Ground-state energy of soft matter in the plane with the harmonic contact repulsion max(0, 1 − r/1.3)²

Identical classical particles lie in the plane at mean density 1, with the pair energy v(r) = max(0, 1 − r/1.3)². They may coincide. Bound e₀, the infimum of the energy per particle e over all periodic configurations, with any cell and any number of particles in it.

Bounds are rounded outwards (lower ones down, upper ones up) after allowing for numerical error, which can move even a round value. Unless stated otherwise, gaps come from the printed bounds, and shares of the gap are rounded so that they add up.

Poisson summation gives, for any smooth and rapidly falling radial h,
e = [ĥ(0) − h(0)]/2 + ½ Σ n (v − h)(r) + ½ Σ m ĥ(k),
where n is the mean number of partners at distance r, m ≥ 0 is the Bragg intensity at |k| > 0 (1 for each reciprocal vector of a lattice), and transforms use exp(−2πik·x). The first term is Cohn and Kumar's bound if h ≤ v and ĥ ≥ 0. Numerically v̂(0) = 0.8849, and v̂ stays above −10⁻⁵ up to k = 4.

The best trial crystal from a wider scan, and four of its rivals, with each pair on a site costing v(0) = 1. Both v and e use the unrounded r, and e covers all shells, with the tail bounded.
crystal | per site | first three r (n) on other sites | v(r) | e, at most
triangular | 1 | 1.075 (6), 1.861 (6), 2.149 (6) | 0.0301, 0, 0 | 0.09021074
square | 1 | 1 (4), 1.414 (4), 2 (4) | 0.0533, 0, 0 | 0.1066
honeycomb | 1 | 0.877 (3), 1.52 (6), 1.755 (3) | 0.106, 0, 0 | 0.1586
triangular | 2 | 1.52 (12), 2.632 (12), 3.039 (12) | 0, 0, 0 | 0.501
square | 2 | 1.414 (8), 2 (8), 2.828 (8) | 0, 0, 0 | 0.501

A certificate of degree 3. With x = πr² and y = πk², the transform takes x, x², x³ times e⁻ˣ to 1 − y, 2 − 4y + y², 6 − 18y + 9y² − y³ times e⁻ʸ. So
h = (0.6092 + 0.09307x + 0.1559x² − 0.03973x³) e⁻ˣ has
ĥ = (0.77569 − 0.00153y − 0.20167y² + 0.03973y³) e⁻ʸ.
Interval arithmetic proves h ≤ v and ĥ ≥ 0. It's nearly tight at r = 0.83 (v = 0.1307, h = 0.1307), r = 1.19 (v = 0.007160, h = 0.007139) and k = 1.04 (ĥ = 2.4×10⁻⁵). With ĥ(0) = 0.77569 it gives e₀ ≥ 0.0832.

Higher degrees, verified in the same way, with the best of five widths. Gaps are relative to the upper bound. The shells (uncertified) are the first with a weight over 0.001 in the relaxed optimum, the cheapest n, m ≥ 0 that obey Poisson's formula to that degree. No configuration need have them.
degree | x/πr² | r (n) | k (m) | lower bound | gap | seconds (for that width)
3 | 1 | 0.828 (0.92), 1.19 (6.47) | 1.04 (5.41) | 0.08338 | 7.6% | 0.1
7 | 1 | 0.861 (0.83), 1.144 (5.72), 2.003 (11.1) | 1.045 (5.38), 1.792 (7.86) | 0.08840 | 2.0% | 0.1
15 | 1 | 0.847 (0.72), 1.137 (5.76), 1.939 (7.74) | 1.044 (5.36), 1.746 (5.62) | 0.08889 | 1.5% | 0.2
27 | 1 | 0.847 (0.72), 1.137 (5.76), 1.936 (7.59) | 1.044 (5.36), 1.744 (5.53) | 0.08890 | 1.5% | 0.3
41 | 1 | 0.846 (0.71), 1.137 (5.76), 1.936 (7.56) | 1.044 (5.36), 1.744 (5.53) | 0.08890 | 1.5% | 0.7
So 0.08890 ≤ e₀ ≤ 0.09021074.

The gap, from unrounded values, shell by shell in the best trial state:
shell | n or m | share of gap
r = 1.075 | 6 | 25.3%
r = 1.861 | 6 | 11.8%
r = 2.149 | 6 | 2.1%
k = 1.075 | 6 | 49.4%
k = 1.861 | 6 | 4.7%
k = 2.149 | 6 | 2.0%
Farther shells supply 4.7%.

The last h also proves e₀ ≥ 0.39759ρ − 0.30869 at every density ρ.

The relaxed optimum ignores that particles are indivisible. Its shells, unrounded, give the count X in a random disc of area 1.2 the variance 0.12, but an integer with that mean has at least 0.16. Averaging (X − 1)(X − 2) ≥ 0 gives Yamada's condition Σ n γ(r) ≥ 0.4, where γ is the overlap of two such windows, which ends at r = 1.236. So h + λγ ≤ v adds 0.2λ to the bound. With λ ≈ 0.12 and a new h of degree 41, 0.09020344 ≤ e₀ ≤ 0.09021074, which closes 99% of the gap. The first shells move to r (n) = 0.969 (0.013), 1.075 (5.99), 1.861 (6.01), 2.15 (5.99).